Three electrons on a ring with a lattice of two wells

Three electrons (ħ = m = 1) move in the continuum on a ring of circumference 10, with −5 ≤ x ≤ 5, in the potential v(x) = −cos(πx/2.5). They have the softened Coulomb repulsion w(r) = 2/√(r² + 1) along the chord r = (10/π)|sin(πΔx/10)|. E is the lowest doublet without flux. What does a flux Φ of half a quantum do?

Bounds, including those on w and one-electron levels, are rounded outwards (lower ones down, upper ones up). Gaps come from the printed numbers.

The lowest one-electron levels are:
Φ | orbital | free wavenumber | energy to first order in v | certified at least
0 | 1 | 0 | 0 + 0 | −0.434
0 | 2, 3 | ±(1/5)π | 0.197 + 0 ± 0.500 | −0.419, 0.493
0 | 4, 5 | ±(2/5)π | 0.790 + 0 ± 0 | 0.686, 1.113
0 | 6, 7 | ±(3/5)π | 1.777 + 0 ± 0 | 1.813, 1.900
½ | 1, 2 | ±(1/10)π | 0.049 + 0 ± 0 | −0.427, −0.427
½ | 3, 4 | ±(3/10)π | 0.444 + 0 ± 0 | 0.570, 0.570
Dropping w gives E ≥ −2 × 0.434 − 0.419 = −1.287, and w ≥ w(10/π) ≥ 0.599 for each of three pairs raises that to 0.510.

A preliminary trial state gives E ≤ 1.51. Bazley's inequality w ≥ P[P(w + c)⁻¹P]⁻¹P − c holds for any projection P and shift c > 0. If P keeps the orbital products with energy under the cutoff 1.51 + 3c, all others stay at or above 1.51, and a finite matrix gives the bound. Projected singly, the pairs in the orbitals (1,1,2), even or odd under exchange, would trade means for harmonic means:
pair | number | ⟨w⟩ | 1/⟨1/(w + 0.15)⟩ − 0.15
(1,1) even | 1 | 1.108 | 0.908
(1,2) odd | 1.5 | 1.113 − 0.484 ≈ 0.629 | 0.627
(1,2) even | 0.5 | 1.113 + 0.484 ≈ 1.597 | 1.517
First order is about −1.287 + 1.108 + 1.5 × 0.629 + 0.5 × 1.597 ≈ 1.563. The cutoff 1.96 keeps 46 doublets and gives 1.499. The best trial state's main configurations in the first eight orbitals have these uncertified weights.
orbitals | energy | in that matrix's lowest state | in the best trial state
(1,1,2) | −2 × 0.434 − 0.419 = −1.287 | 0.9678 | 0.9625
(1,2,5) | −0.434 − 0.419 + 1.113 = 0.260 | 0.0168 | 0.0189
(1,3,4) | −0.434 + 0.493 + 0.686 = 0.745 | 0.0065 | 0.0074
(2,3,3) | −0.419 + 2 × 0.493 = 0.567 | 0.0051 | 0.0054
(2,4,4) | −0.419 + 2 × 0.686 = 0.953 | 0.0019 | 0.0024
(2,2,6) | −2 × 0.419 + 1.813 = 0.975 | 0.0012 | 0.0015
(1,1,6) | −2 × 0.434 + 1.813 = 0.945 | 0.0004 | 0.0006
all others | – | 0.0003 | 0.0013

Rayleigh–Ritz gives upper bounds, and gaps are relative to w's effect, 2.79.
c | cutoff | states | lower | upper | gap | time
0.15 | 1.96 | 46 | 1.499 | 1.510 | 0.39% | 0.10 s
0.7 | 3.61 | 116 | 1.5041 | 1.5060 | 0.068% | 0.13 s
2 | 7.51 | 329 | 1.50522 | 1.50545 | 0.0082% | 0.22 s
5 | 16.51 | 1074 | 1.5053721 | 1.5053781 | 0.00022% | 1.5 s
So 1.5053721 ≤ E ≤ 1.5053781. The trial state has ⟨Σw⟩ ≈ 2.72 and largest natural occupations 1.964, 0.993, 0.019, 0.013.

The same method encloses the other states.
state | bound without w | main orbitals and weight | lower | upper | minus E
lowest quartet at Φ = 0 | −0.360 | (1,2,3), 98% | 2.0345531 | 2.0345593 | [0.5291750, 0.5291872]
lowest doublet at Φ = ½ | −1.281 | degenerate | 1.5197123 | 1.5197199 | [0.0143342, 0.0143478]
lowest quartet at Φ = ½ | −0.284 | degenerate | 2.1257084 | 2.1257150 | [0.6203303, 0.6203429]
The flux raises the ground state by between 0.0143342 and 0.0143478. The ground state is a doublet at both fluxes.

Other repulsions give:
w | ground state at Φ = 0 | at Φ = ½ | shift
0.2/√(r² + 1) | doublet [−1.00170, −1.00169] | doublet [−0.99432, −0.99430] | [0.00737, 0.00740]
0.5/√(r² + 1) | doublet [−0.57682, −0.57679] | doublet [−0.56855, −0.56851] | [0.00824, 0.00831]
1/√(r² + 1) | doublet [0.12556, 0.12562] | doublet [0.13555, 0.13562] | [0.00993, 0.01006]
3/√(r² + 1) | doublet [2.84491, 2.84495] | doublet [2.86401, 2.86405] | [0.01906, 0.01914]